A parabolic quantum dot with Rashba coupling in a magnetic field

An electron in the continuum plane has H = ½π² + 1.125r² + ½(σ_xπ_y − σ_yπ_x) − 0.1σ_z, with π = p + 2(−y, x) for a field B = 4, Pauli matrices σ and ħ = m = e = 1. Enclose E, the lowest level with J = L_z + σ_z/2 = −5/2.

Bounds, including intermediate ones, are rounded outwards (lower ones down, upper ones up). Relative gaps and percentages come from the printed numbers.

The Fock–Darwin frequencies are Ω = √(2.25 + 4) = 2.5 and Ω ± B/2 = 4.5 and 0.5. With n₊ and n₋ circular quanta, L_z = n₊ − n₋ and the energy is 2.5 + 4.5n₊ + ½n₋ − 0.1σ_z. The coupling raises n₊ while turning ↑ to ↓, with the squared element (0.5·4.5)²(n₊ + 1)/2.5 = 2.025(n₊ + 1), and raises n₋ while turning ↓ to ↑, with 0.025(n₋ + 1). The sector is a chain with energies aᵢ and bonds bᵢ from i to i + 1:
i | n₊, n₋, spin | aᵢ | bᵢ²
0 | 0, 2, ↓ | 3.6 | 0.075
1 | 0, 3, ↑ | 3.9 | 2.025
2 | 1, 3, ↓ | 8.6 | 0.1
3 | 1, 4, ↑ | 8.9 | 4.05
4 | 2, 4, ↓ | 13.6 | 0.125
5 | 2, 5, ↑ | 13.9 | 6.075
6 | 3, 5, ↓ | 18.6 | 0.15

Read as a gauge field, the coupling costs 0.25, and the diamagnetic inequality gives H ≥ 1.5 − 0.25 − 0.1 = 1.15. Completing a square on each mode instead leaves 2.5 − 0.1 − 0.45 for ↑ and 2.5 + 0.1 − 0.05 for ↓, so H ≥ 1.95.

Cutting the chain gives upper bounds. For lower bounds, Cauchy–Schwarz trades each bond b of the tail for shifts −w and −b²/w of its two sites. If the tail then stays above ε, there are at most as many levels below ε as negative pivots dᵢ = aᵢ − ε − bᵢ²/dᵢ₊₁.

Keep 3 sites, with w alternating between 0.02 and 0.41 from b₂ on. Site 3 becomes 8.9 − 0.41 − 0.1/0.02 ≥ 3.49000, and site 4 becomes 13.6 − 0.02 − 4.05/0.41 ≥ 3.70195. Every two sites these rise by 3.8 and 0.061. At ε = 3.28196:
  d₂ = 5.31804 − 0.02 ≈ 5.29804
  d₁ = 0.61804 − 2.025/5.29804 ≈ 0.2358232
  d₀ = 0.31804 − 0.075/0.2358232 ≈ 0.0000051
With no negative pivots, E ≥ 3.28196. The plain cut at ε = 3.28276 has
  d₂ = 5.31724
  d₁ = 0.61724 − 2.025/5.31724 ≈ 0.2364033
  d₀ = 0.31724 − 0.075/0.2364033 ≈ −0.000014
With one negative pivot, E ≤ 3.28276.

Keep 5 sites, with w alternating between 0.013 and 0.41 from b₄ on. Site 5 becomes 13.9 − 0.41 − 0.125/0.013 ≥ 3.874615384, and site 6 becomes 18.6 − 0.013 − 6.075/0.41 ≥ 3.769926829. Every two sites these rise by 3.1 and 0.061. At ε = 3.281996338:
  d₄ = 10.318003662 − 0.013 ≈ 10.305004
  d₃ = 5.618003662 − 4.05/10.305004 ≈ 5.2249907
  d₂ = 5.318003662 − 0.1/5.2249907 ≈ 5.298864872
  d₁ = 0.618003662 − 2.025/5.298864872 ≈ 0.2358463417
  d₀ = 0.318003662 − 0.075/0.2358463417 ≈ 0.0000000014
With no negative pivots, E ≥ 3.281996338. The plain cut at ε = 3.281996411 has
  d₄ = 10.318003589
  d₃ = 5.618003589 − 4.05/10.318004 ≈ 5.2254858
  d₂ = 5.318003589 − 0.1/5.2254858 ≈ 5.2988666123
  d₁ = 0.618003589 − 2.025/5.2988666123 ≈ 0.23584639423
  d₀ = 0.318003589 − 0.075/0.23584639423 ≈ −0.00000000077
With one negative pivot, E ≤ 3.281996411.

In exact arithmetic, with gaps relative to the oscillator energy 2.5:
sites | first w | lower | upper | relative gap | seconds
1 | 0.34 | 3.25 | 3.61 | 0.14 | 0.03
2 | 0.41 | 3.26 | 3.44 | 0.072 | 0.04
3 | 0.02 | 3.28196 | 3.28276 | 3.2e-4 | 0.04
4 | 0.41 | 3.281993 | 3.282050 | 2.3e-5 | 0.04
5 | 0.013 | 3.281996338 | 3.281996411 | 2.9e-8 | 0.04

The eigenstate's weights on sites 0 to 4 are about 0.4088, 0.5513, 0.0397, 1.5e-4 and 5.6e-6 (uncertified). They give ⟨σ_z⟩ ≈ 0.103. Second-order perturbation theory from site 0 gives 3.6 − 0.075/0.3 ≈ 3.3500, which is above the best upper bound by 2.7% of 2.5.

The lowest level at six values of J:
J | without the coupling | lower | upper
3/2 | 6.9 | 6.15547 | 6.15548
1/2 | 2.4 | 2.00236 | 2.00237
−1/2 | 2.6 | 2.39094 | 2.39095
−3/2 | 3.1 | 2.82971 | 2.82972
−5/2 | 3.6 | 3.28199 | 3.28200
−7/2 | 4.1 | 3.74148 | 3.74149
Of these, J = 1/2 is the lowest. Any other J has n₊ ≥ 2 or n₋ ≥ 4, so its quanta carry at least 2. Completing squares with a share 0.45 of that energy absorbs the coupling, and leaves at least 2.5 + 0.55·2 + min(−0.1 − 0.45/0.45, 0.1 − 0.05/0.45) ≥ 2.500, so J = 1/2 is the ground state.